An electron and a repulsive charge in a spherical cavity: Temple and Lehmann bounds

In effective atomic units, H = −½∇² + 1/r acts in the 3D continuum region r < 3, with ψ = 0 at r = 3. Enclose E, the lowest level with ℓ = 0. Levels are counted within that sector.

Bounds, including intermediate ones, are rounded outwards (lower ones down, upper ones up). Gaps and percentages come from the printed numbers.

If E < ρ ≤ E₂, the second level, then (H − E)(H − ρ) ≥ 0. That gives Temple's E ≥ ⟨H⟩ − variance/(ρ − ⟨H⟩) whenever ⟨H⟩ < ρ. Since 1/r ≥ 1/3, and the second level without it is at least 2.193, E₂ ≥ 2.526. Rounding down, take ρ = 2.5.

Put r = 3x and write the radial function as f(x). On 0 < x < 1,
  Hf = [−x f″ − 2f′ + 6f]/(18x).
The measure is x² dx, and f needs f(1) = 0. The first three basis functions are
  f₁ = 1 − x,  Hf₁ = (4/9)/x − 1/3
  f₂ = x − x²,  Hf₂ = −(1/9)/x + 2/3 − (1/3)x
  f₃ = x² − x³,  Hf₃ = −1/3 + x − (1/3)x²
i, j | ⟨fᵢ, fⱼ⟩ | ⟨fᵢ, Hfⱼ⟩ | ⟨Hfᵢ, Hfⱼ⟩
1, 1 | 1/30 | 5/108 | 7/81
1, 2 | 1/60 | 11/540 | 7/324
2, 2 | 1/105 | 7/540 | 1/45
1, 3 | 1/105 | 1/90 | 7/540
2, 3 | 1/168 | 11/1260 | 1/54
3, 3 | 1/252 | 17/2520 | 37/1890

Alone, f₁ has ⟨H⟩ = 25/18 ≈ 1.3889 and variance 0.6636. Subtracting 0.6636/1.111 ≈ 0.5973 gives E ≥ 0.791.
The 2×2 secular equation 9ε² − 44ε + 42 = 0 has roots 1.3005 and 3.5885 (rounded up), so E ≤ 1.3005. Lehmann's vector, which maximizes the Temple bound, is near
  f = f₁ + 2f₂ = 1 + x − 2x²,
  Hf = (2/9)/x + 1 − (2/3)x,
with ⟨H⟩ = 679/522 ≈ 1.301 and variance 0.2033. Subtracting 0.2033/1.199 ≈ 0.170 gives E ≥ 1.131.
The 3×3 secular equation 54ε³ − 651ε² + 2100ε − 1736 = 0 has roots 1.2820, 3.4019 and 7.3718 (rounded up), so E ≤ 1.2820. Lehmann's vector is near
  f = f₁ + 6f₂ − 4f₃ = 1 + 5x − 10x² + 4x³,
  Hf = −(2/9)/x + 5 − 6x + (4/3)x²,
with ⟨H⟩ = 193/150 ≈ 1.28667 and variance 0.02322. Subtracting 0.02322/1.213 ≈ 0.01914 gives E ≥ 1.2675.

More polynomials close the gap, which is given relative to Δ = E₂ − E ≈ 1.89:
functions | Ritz upper | Temple with Ritz's vector | Lehmann lower | gap/Δ | seconds
1 | 1.39 | 0.79 | 0.79 | 0.32 | 0.002
2 | 1.31 | 1.13 | 1.13 | 0.095 | 0.002
3 | 1.282 | 1.244 | 1.268 | 0.0074 | 0.003
4 | 1.27981 | 1.27793 | 1.27897 | 4.4e-4 | 0.005
6 | 1.2797429 | 1.2797398 | 1.2797415 | 7.4e-7 | 0.007
8 | 1.27974276430 | 1.27974276317 | 1.27974276389 | 2.2e-10 | 0.009

The lower bound that each floor gives, with three functions (the last is min Hψ/ψ for a polynomial with one node):
floor | ρ | Lehmann
potential's minimum | 2.526 | 1.2691
local energy | 3.17 | 1.2771
At ρ = 2.5, raising the lower bound from 1.268 to 1.27974276389 closes 84% of the 3-function gap.

Local-energy bounds on the same level as the outer wall moves:
outer wall's r | lower | upper
2.1 | 2.1917 | 2.1918
2.7 | 1.4964 | 1.4965
3 | 1.2797 | 1.2798
3.9 | 0.8742 | 0.8743